Eight particles with a Coulomb-plus-linear potential: the lowest level of each permutation symmetry

Eight particles of equal mass move in the three-dimensional continuum at zero total momentum, with H = Σpᵢ²/2m + Σv(rᵢⱼ) over 28 pairs and v(r) = r − 2/r. Units are ħ = m = 1. Functions of their positions are sorted by Young diagrams, from the symmetric [8] to the antisymmetric [1,1,1,1,1,1,1,1]. Bound the bottom E of the spectrum for each diagram with at most four rows. Which orderings follow?

Bounds are rounded outwards (lower ones down, upper ones up); error margins can move even an exact value by one in its last digit. Gaps come from the printed numbers.

Pairs. At zero total momentum H is the sum over pairs of ap² + v with a = 2/8 (Hall–Post), so an even pair is above that operator's lowest even level, and an odd pair above its lowest odd one. These are at least −3.636 and 0.030. On average, even pairs outnumber odd ones by the diagram's content, Σ(column − row).
Stars. H is also half the sum, over each choice of a central particle, of the others moving independently around it in ap² + v with a = 1/7 (Lévy-Leblond). They must fill its levels as if each column of the diagram were one kind of fermion. Let Fₙ be the sum of the lowest n states; labels such as 1p count the levels within a partial wave. A column of length n then contributes [(8 − n)Fₙ + nFₙ₋₁]/2. The lowest states are at or above −6.788 (1s) and −1.097 (1p ×3).
diagram | content | even, odd pairs | pairs: E ≥
[8] | 28 | 28, 0 | −101.9
[7,1] | 20 | 24, 4 | −87.2
[6,2] | 14 | 21, 7 | −76.2
[6,1,1] | 12 | 20, 8 | −72.5
[5,3] | 10 | 19, 9 | −68.9
[5,2,1] | 7 | 17.5, 10.5 | −63.4
[5,1,1,1] | 4 | 16, 12 | −57.9
[4,4] | 8 | 18, 10 | −65.2
[4,3,1] | 4 | 16, 12 | −57.9
[4,2,2] | 2 | 15, 13 | −54.2
[4,2,1,1] | 0 | 14, 14 | −50.5
[3,3,2] | 0 | 14, 14 | −50.5
[3,3,1,1] | −2 | 13, 15 | −46.9
[3,2,2,1] | −4 | 12, 16 | −43.2
[2,2,2,2] | −8 | 10, 18 | −35.9
Stars beat pairs for none of these; for [2,2,2,2] they give 4 F₄ + 4 F₃ ≥ −76.3.

Upper bounds come from one determinant for each column, a product that has exactly that symmetry because the columns fill nested sets of oscillator orbitals, the lowest being exp(−r²/2s), filled in the order x, y, z, xx, xy, xz, yy, …. With Q quanta, their internal kinetic energy is (Q + 10.5)/2s, and their potential energy is a sum of Talmi integrals Iₖ, the means of v in the densities r²ᵏ exp(−r²/2s). As v is concave in r², any tangent α + λr² lies above it, and that solvable problem bounds E from the same side (envelope theory). The gap to the best lower bound is relative to the trial state's kinetic energy.
diagram | Q | ⟨V⟩ | s | E ≤ | envelope: E ≤ | gap
[8] | 0 | 28I₀ | 0.0501 | −84.8 | −34.9 | 16%
[7,1] | 1 | 24I₀ + 4I₁ | 0.0638 | −66.5 | −24.1 | 23%
[6,2] | 2 | (83/4)I₀ + (13/2)I₁ + (3/4)I₂ | 0.0788 | −51.8 | −15.1 | 31%
[6,1,1] | 2 | 20I₀ + 8I₁ | 0.0795 | −50.9 | −15.1 | 27%
[5,3] | 3 | (73/4)I₀ + (15/2)I₁ + (9/4)I₂ | 0.0948 | −39.8 | −7.4 | 41%
[5,2,1] | 3 | 17I₀ + 10I₁ + I₂ | 0.0962 | −38.5 | −7.4 | 35%
[5,1,1,1] | 3 | 16I₀ + 12I₁ | 0.0973 | −37.4 | −7.4 | 30%
[4,4] | 4 | (33/2)I₀ + 7I₁ + (9/2)I₂ | 0.111 | −29.9 | −0.6 | 54%
[4,3,1] | 4 | (59/4)I₀ + (21/2)I₁ + (11/4)I₂ | 0.113 | −28.2 | −0.6 | 46%
[4,2,2] | 4 | 14I₀ + 12I₁ + 2I₂ | 0.114 | −27.5 | −0.6 | 42%
[4,2,1,1] | 4 | (53/4)I₀ + (27/2)I₁ + (5/4)I₂ | 0.115 | −26.8 | −0.6 | 38%
[3,3,2] | 5 | 12I₀ + 12I₁ + 4I₂ | 0.132 | −18.5 | 5.4 | 55%
[3,3,1,1] | 5 | (45/4)I₀ + (27/2)I₁ + (13/4)I₂ | 0.134 | −17.8 | 5.4 | 50%
[3,2,2,1] | 5 | (21/2)I₀ + 15I₁ + (5/2)I₂ | 0.135 | −17.1 | 5.4 | 45%
[2,2,2,2] | 6 | (31/4)I₀ + (33/2)I₁ + (15/4)I₂ | 0.155 | −8.4 | 10.8 | 52%

What follows. The bounds order 36 of the 105 pairs of diagrams, through chains of these steps: [8] is below [6,2], [6,1,1], [5,3], [5,2,1], [5,1,1,1], [4,4], [4,3,1] and [4,2,2]; [7,1] is below [5,2,1], [5,1,1,1], [4,4], [4,3,1], [4,2,2], [4,2,1,1], [3,3,2], [3,3,1,1] and [3,2,2,1]; [6,2] and [6,1,1] are below [4,2,1,1], [3,3,2], [3,3,1,1], [3,2,2,1] and [2,2,2,2]; [5,3], [5,2,1] and [5,1,1,1] are below [2,2,2,2].